Onsager's bound for 22 line charges in a round harmonic trap

22 classical line charges (or point vortices) move in a plane: 2 of kind A (charge q = 1, stiffness s = 1), 2 of kind B (charge q = 1, stiffness s = 2), 15 of kind C (charge q = 1, stiffness s = 3) and 3 of kind D (charge q = 3, stiffness s = 6). A pair at distance r has the energy −qq′ ln r, and the trap gives each particle qsρ²/2, where ρ is its distance from the centre. Enclose the lowest energy E₀.

Bounds are rounded outwards (lower ones down, upper ones up). Percentage gaps come from the printed bounds.

Onsager's idea is to smear each charge over a disc of radius a. By Newton's theorem that can only lower the repulsions, and it adds the self-energy q²(1/8 − ½ ln a). The result is a charged fluid, whose energy is convex in its density, so it can't lie below the fluid's equilibrium.

The fluid. A layer that encloses the charge y balances at ρ² = y/s, and adds (y/2)(1 − ln(y/s)) per unit charge, whose integral is y²(3/8 − ¼ ln(y/s)). Stiffer kinds lie inside, with empty gaps between them.
kind | y | ρ | energy
D | 0 to 9 | 0 to 1.225 | 22.164
C | 9 to 24 | 1.732 to 2.828 | −91.568
B | 24 to 26 | 3.464 to 3.606 | −38.150
A | 26 to 28 | 5.099 to 5.292 | −61.994
The total is −169.548.

Smearing also raises a particle's trap energy by (1/4)qsa². The two costs are least at a² = q/s, when the disc has the fluid's density, and then total q²(3/8 − ½ ln a). The table uses the unrounded a.
kind | a | cost each | cost in all
A | 1 | 0.375 | 0.750
B | 0.7071 | 0.54829 | 1.097
C | 0.5774 | 0.64965 | 9.745
D | 0.7071 | 4.93458 | 14.804
Subtracting 26.396 gives E₀ ≥ −195.95.

The best of 300 numerical descents gives −195.95 ≤ E₀ ≤ −192.81. Its particles lie at these ρ:
kind | fluid | crystal | 2a | median distance to the nearest particle of any kind
A | 5.10–5.29 | 2 at 5.09 | 2.00 | 2.83
B | 3.46–3.61 | 2 at 3.48 | 1.41 | 1.45
C | 1.73–2.83 | 15 at 2.08–2.44 | 1.15 | 0.94
D | 0.00–1.22 | 3 at 0.71 | 1.41 | 1.22

Overlapping discs account for 1.9% of the gap (uncertified, from unrounded values): 15 CC pairs within 1.15, the closest at 0.91 (1.1%) and 3 DD pairs within 1.41, the closest at 1.22 (0.8%). The rest is the smeared crystal's energy above the fluid's. Relative to Σq² = 46, the gap is 6.8%. Other shapes, each at its best size, do no better:
smearing | lower bound | gap
hollow rings | −198.17 | 12%
Gaussian clouds | −196.84 | 8.8%
discs of one radius, 0.662 | −196.29 | 7.6%